Ising sawtooth chain, with J₁, J₂, J₃, J₄ and h

Each cell of an infinite sawtooth chain has spins a and b, each ±1. A prime marks a spin of the previous cell, and a double prime one of the cell before that. The energy is the sum over cells of w = J₁aa′ + J₂(ab + ab′) + J₃bb′ + J₄(ba′ + ab″) − h(a + b). Bound the least energy per cell, E₀, over all sequences, for (J₁, J₂, J₃, J₄, h) = (8, 1, −2, −7, 4), (7, 7, −5, 2, 7) and (2, 1, 3, −1, 1).

Write a cell (a, b) as U = ++, X = +−, Y = −+ or D = −−. A sequence is a walk v → v′ on 16 states, the last two cells, and w(x) is the cost of appending x. For any function u, u(v′) − u(v) telescopes, so E₀ ≥ min [w + u(v′) − u(v)] over all steps. Any cycle's mean cost is an upper bound, and the best u reaches the minimum mean cycle.

For (8, 1, −2, −7, 4), no step is cheaper than appending X to UD, so E₀ ≥ −8 − 2 − 2 − 14 = −26. Let fₖ(v) = min [w + fₖ₋₁(v′)], with f₀ = 0, be the least cost of k steps from v.

v | w(U) | w(X) | w(Y) | w(D) | f₁ | f₂ | f₃ | f₄
UU | −14 | 10 | −12 | 16 | −14 | −32 | −46 | −70
UX | −12 | 4 | −6 | 14 | −12 | −38 | −58 | −70
UY | −16 | −20 | 18 | 18 | −20 | −32 | −58 | −78
UD | −14 | −26 | 24 | 16 | −26 | −46 | −60 | −72
XU | 0 | 24 | −26 | 2 | −26 | −46 | −58 | −84
XX | 2 | 18 | −20 | 0 | −20 | −26 | −44 | −64
XY | −2 | −6 | 4 | 4 | −6 | −22 | −44 | −64
XD | 0 | −12 | 10 | 2 | −12 | −32 | −46 | −58
YU | −14 | 10 | −12 | 16 | −14 | −32 | −46 | −70
YX | −12 | 4 | −6 | 14 | −12 | −38 | −58 | −70
YY | −16 | −20 | 18 | 18 | −20 | −32 | −58 | −78
YD | −14 | −26 | 24 | 16 | −26 | −46 | −60 | −72
DU | 0 | 24 | −26 | 2 | −26 | −46 | −58 | −84
DX | 2 | 18 | −20 | 0 | −20 | −26 | −44 | −64
DY | −2 | −6 | 4 | 4 | −6 | −22 | −44 | −64
DD | 0 | −12 | 10 | 2 | −12 | −32 | −46 | −58

Cutting the walk into free pieces of k steps gives E₀ ≥ min fₖ/k = −26, −23, −20, −21. Karp's algorithm finds the cycle (UYX), which gives E₀ ≤ −58/3, leaving gaps of 18%, 9.8%, 1.8%, 4.5%. Gaps are relative to the full range of the energy per cell, from the minimum to the maximum mean cycle, 112/3. Take u = min [fₖ + (58/3)k] over k = 0 to 4. Then no excess Δ = w + u(v′) − u(v) + 58/3 is negative:

v | u | Δ(U) | Δ(X) | Δ(Y) | Δ(D)
UU | 0 | 16/3 | 88/3 | 20/3 | 28
UX | 0 | 0 | 68/3 | 40/3 | 100/3
UY | −2/3 | 4 | 0 | 112/3 | 92/3
UD | −22/3 | 16/3 | 0 | 152/3 | 128/3
XU | −22/3 | 80/3 | 152/3 | 0 | 64/3
XX | −2/3 | 44/3 | 112/3 | 0 | 20
XY | 0 | 52/3 | 40/3 | 68/3 | 16
XD | 0 | 12 | 20/3 | 88/3 | 64/3
YU | 0 | 16/3 | 88/3 | 20/3 | 28
YX | 0 | 0 | 68/3 | 40/3 | 100/3
YY | −2/3 | 4 | 0 | 112/3 | 92/3
YD | −22/3 | 16/3 | 0 | 152/3 | 128/3
DU | −22/3 | 80/3 | 152/3 | 0 | 64/3
DX | −2/3 | 44/3 | 112/3 | 0 | 20
DY | 0 | 52/3 | 40/3 | 68/3 | 16
DD | 0 | 12 | 20/3 | 88/3 | 64/3

Δ vanishes along YX → XU → UY → YX, which repeats (UYX), so E₀ = (6J₄ − J₁ − 2J₂ − J₃ − 2h)/3 = −58/3. No other cycle ties. A cheapest fault, …(UYX) UYUYX (UYX)…, pays 4 on UY → YU and 20/3 on YU → UY, or 32/3 in all. Now vary h ≥ 0 alone. As E₀ is concave, certificates at the crossings and limits (not shown) prove the whole table.

a ground state | E₀ | range
(UYX) | (−50 − 2h)/3 | 0 ≤ h ≤ 8
(U) | −6 − 2h | h ≥ 8

For (7, 7, −5, 2, 7), no step is cheaper than appending Y to UU, so E₀ ≥ −7 − 14 − 5 = −26.

v | w(U) | w(X) | w(Y) | w(D) | f₁ | f₂ | f₃ | f₄
UU | 6 | 12 | −26 | 8 | −26 | −42 | −64 | −80
UX | 2 | −12 | −2 | 12 | −12 | −28 | −44 | −60
UY | −12 | 2 | −16 | 26 | −16 | −38 | −54 | −76
UD | −16 | −22 | 8 | 30 | −22 | −38 | −54 | −76
XU | 2 | 8 | −22 | 12 | −22 | −38 | −60 | −76
XX | −2 | −16 | 2 | 16 | −16 | −32 | −48 | −64
XY | −16 | −2 | −12 | 30 | −16 | −42 | −58 | −80
XD | −20 | −26 | 12 | 34 | −26 | −42 | −58 | −80
YU | 6 | 12 | −26 | 8 | −26 | −42 | −64 | −80
YX | 2 | −12 | −2 | 12 | −12 | −28 | −44 | −60
YY | −12 | 2 | −16 | 26 | −16 | −38 | −54 | −76
YD | −16 | −22 | 8 | 30 | −22 | −38 | −54 | −76
DU | 2 | 8 | −22 | 12 | −22 | −38 | −60 | −76
DX | −2 | −16 | 2 | 16 | −16 | −32 | −48 | −64
DY | −16 | −2 | −12 | 30 | −16 | −42 | −58 | −80
DD | −20 | −26 | 12 | 34 | −26 | −42 | −58 | −80

So E₀ ≥ min fₖ/k = −26, −21, −64/3, −20. Karp's algorithm finds the cycle (UY), which gives E₀ ≤ −19, leaving gaps of 13%, 3.8%, 4.4%, 1.9%. Gaps are relative to the full range, 53. Take u = min [fₖ + 19k] over k = 0 to 4. Then no excess Δ = w + u(v′) − u(v) + 19 is negative:

v | u | Δ(U) | Δ(X) | Δ(Y) | Δ(D)
UU | −7 | 25 | 38 | 0 | 31
UX | 0 | 18 | 7 | 13 | 24
UY | 0 | 0 | 21 | 3 | 42
UD | −3 | 3 | 0 | 26 | 45
XU | −3 | 17 | 30 | 0 | 31
XX | 0 | 14 | 3 | 17 | 28
XY | −4 | 0 | 21 | 11 | 50
XD | −7 | 3 | 0 | 34 | 53
YU | −7 | 25 | 38 | 0 | 31
YX | 0 | 18 | 7 | 13 | 24
YY | 0 | 0 | 21 | 3 | 42
YD | −3 | 3 | 0 | 26 | 45
DU | −3 | 17 | 30 | 0 | 31
DX | 0 | 14 | 3 | 17 | 28
DY | −4 | 0 | 21 | 11 | 50
DD | −7 | 3 | 0 | 34 | 53

Δ vanishes along UY → YU → UY, which repeats (UY), so E₀ = J₃ − J₁ − h = −19. No other cycle ties. A cheapest fault, …(UY) YUY (UY)…, pays 3 on UY → YY. Now vary h ≥ 0 alone.

a ground state | E₀ | range
(X) | −16 | 0 ≤ h ≤ 4
(UY) | −12 − h | 4 ≤ h ≤ 32
(U) | 20 − 2h | h ≥ 32

For (2, 1, 3, −1, 1), no step is cheaper than appending X to UY, so E₀ ≥ −2 − 3 − 2 = −7.

v | w(U) | w(X) | w(Y) | w(D) | f₁ | f₂ | f₃ | f₄
UU | 3 | −1 | −1 | −1 | −1 | −8 | −13 | −18
UX | −5 | 3 | −5 | 7 | −5 | −10 | −15 | −20
UY | 1 | −7 | 5 | 1 | −7 | −12 | −17 | −22
UD | −7 | −3 | 1 | 9 | −7 | −10 | −17 | −22
XU | 5 | 1 | −3 | −3 | −3 | −10 | −15 | −20
XX | −3 | 5 | −7 | 5 | −7 | −12 | −17 | −22
XY | 3 | −5 | 3 | −1 | −5 | −10 | −15 | −20
XD | −5 | −1 | −1 | 7 | −5 | −8 | −15 | −20
YU | 3 | −1 | −1 | −1 | −1 | −8 | −13 | −18
YX | −5 | 3 | −5 | 7 | −5 | −10 | −15 | −20
YY | 1 | −7 | 5 | 1 | −7 | −12 | −17 | −22
YD | −7 | −3 | 1 | 9 | −7 | −10 | −17 | −22
DU | 5 | 1 | −3 | −3 | −3 | −10 | −15 | −20
DX | −3 | 5 | −7 | 5 | −7 | −12 | −17 | −22
DY | 3 | −5 | 3 | −1 | −5 | −10 | −15 | −20
DD | −5 | −1 | −1 | 7 | −5 | −8 | −15 | −20

So E₀ ≥ min fₖ/k = −7, −6, −17/3, −11/2. Karp's algorithm finds the cycle (UD), which gives E₀ ≤ −5, leaving gaps of 17%, 8.3%, 5.6%, 4.2%. Gaps are relative to the full range, 12. Take u = min [fₖ + 5k] over k = 0 to 4. Then no excess Δ = w + u(v′) − u(v) + 5 is negative:

v | u | Δ(U) | Δ(X) | Δ(Y) | Δ(D)
UU | 0 | 8 | 4 | 2 | 2
UX | 0 | 0 | 6 | 0 | 12
UY | −2 | 8 | 0 | 10 | 6
UD | −2 | 0 | 2 | 8 | 16
XU | 0 | 10 | 6 | 0 | 0
XX | −2 | 4 | 10 | 0 | 12
XY | 0 | 8 | 0 | 6 | 2
XD | 0 | 0 | 2 | 4 | 12
YU | 0 | 8 | 4 | 2 | 2
YX | 0 | 0 | 6 | 0 | 12
YY | −2 | 8 | 0 | 10 | 6
YD | −2 | 0 | 2 | 8 | 16
DU | 0 | 10 | 6 | 0 | 0
DX | −2 | 4 | 10 | 0 | 12
DY | 0 | 8 | 0 | 6 | 2
DD | 0 | 0 | 2 | 4 | 12

Δ vanishes along UD → DU → UD, which repeats (UD), so E₀ = −J₁ − J₃ = −5. Other cycles, such as (XY), (UYX) and (UYXUD), have no excess either. In all, 9 steps on 6 states lie on such cycles. The largest eigenvalue of their adjacency matrix is the root 1.4902 of x⁴ − 2x² − x + 1, whose logarithm, 0.399, is the residual entropy per cell. Now vary J₄ alone.

a ground state | E₀ | range
(UYX) | 2J₄ − 3 | J₄ ≤ −1
(UD) | −5 | −1 ≤ J₄ ≤ 5/3
(UXYUD) | (−15 − 6J₄)/5 | 5/3 ≤ J₄ ≤ 5/2
(UXD) | −1 − 2J₄ | J₄ ≥ 5/2